Is there a bond in the 11nφ state of BH⁵⁺?

An electron in ℝ³ has H = −½Δ − 5/r_A − 1/r_B in atomic units, with A and B fixed R apart. In ξ = (r_A+r_B)/R and η = (r_B−r_A)/R, the level that becomes 11n in the united atom, 11nφ, has axial angular momentum m = 3, no node in ξ and 7 nodes in η. With its energy E(R), does W = E + 5/R have a well, or dip under its limit at infinite R?

Bounds are rounded outwards (lower ones down, upper ones up), with distances after "good to" rounded up. The percentage and the limit on t come from the printed numbers, and are rounded down.

The levels 4fφ, 5gφ, … differ only in η nodes and never cross. At large R the first 7 go to A's n = 4 to 10, so 11nφ ends at −25/242 on A, with n = 11 and parabolic numbers n₁ = 0, n₂ = 7. There W ≈ −0.1033 + 4/R − 231/(10R²) − 421.1/R³ (uncertified), which repels at long range through the charges 1 and 4 of the fragments.

With E = −2p²/R², 2r_Ar_B(H−E) is the sum of X = −∂(ξ²−1)∂ + 9/(ξ²−1) + p²(ξ²−1) − 6Rξ on ξ > 1 and Y = −∂(1−η²)∂ + 9/(1−η²) + p²(1−η²) − 4Rη on |η| < 1. X's lowest eigenvalue α and Y's eighth β grow with p and cancel at the level, so 11nφ lies above a trial energy exactly when α + β > 0 there. On Laguerre and Legendre series, X and Y are diagonal plus a sum of squares. Dropping the squares beyond a cut gives exact floors under α and β, and zeroing the coefficients beyond it gives ceilings. At R = 46, cuts at N Laguerre and L Legendre terms give:
N | L | W ≥ | W ≤ | above −25/242?
2 | 11 | −0.2063 | −0.0134 | undecided
2 | 13 | −0.1153 | −0.0233 | undecided
3 | 15 | −0.0819 | −0.0301 | yes
3 | 17 | −0.0391 | −0.0331 | yes
4 | 19 | −0.0358 | −0.0343 | yes
4 | 21 | −0.0346 | −0.0344 | yes

By the virial theorem the product RE falls as R grows, with slope −⟨−½Δ⟩. So a floor under E at R keeps W ≥ −25/242 inwards as far as (RE + 5)/(−25/242). From R = 150:
E(150) ≥ −0.112, so RW ≥ 150×(−0.112) + 5 = −11.8, good to 115.
E(115) ≥ −0.115, so RW ≥ 115×(−0.115) + 5 = −8.225, good to 80.
E(80) ≥ −0.121, so RW ≥ 80×(−0.121) + 5 = −4.68, good to 46.
E(46) ≥ −0.144, so RW ≥ 46×(−0.144) + 5 = −1.624, good to 16.
E(16) ≥ −0.155, so RW ≥ 16×(−0.155) + 5 = 2.52, which isn't negative.
These 5 steps (0.1 s) prove W ≥ −25/242 for all R ≤ 150. They exclude neither a well above −25/242 nor one beyond 150. The 4/R alone would allow steps of 4/(25/242) ≈ 38.7; the first is 35, and the shortest but the last 30.

At R = 46, E ≤ −0.14318 lies at least 0.0398 under −25/242, which is at least 36.6% of the repulsion 5/46. Multiplying both charges by t and dividing R by t multiplies E by t² and the repulsion by t³, so 11nφ would dip under its limit for t < 0.366.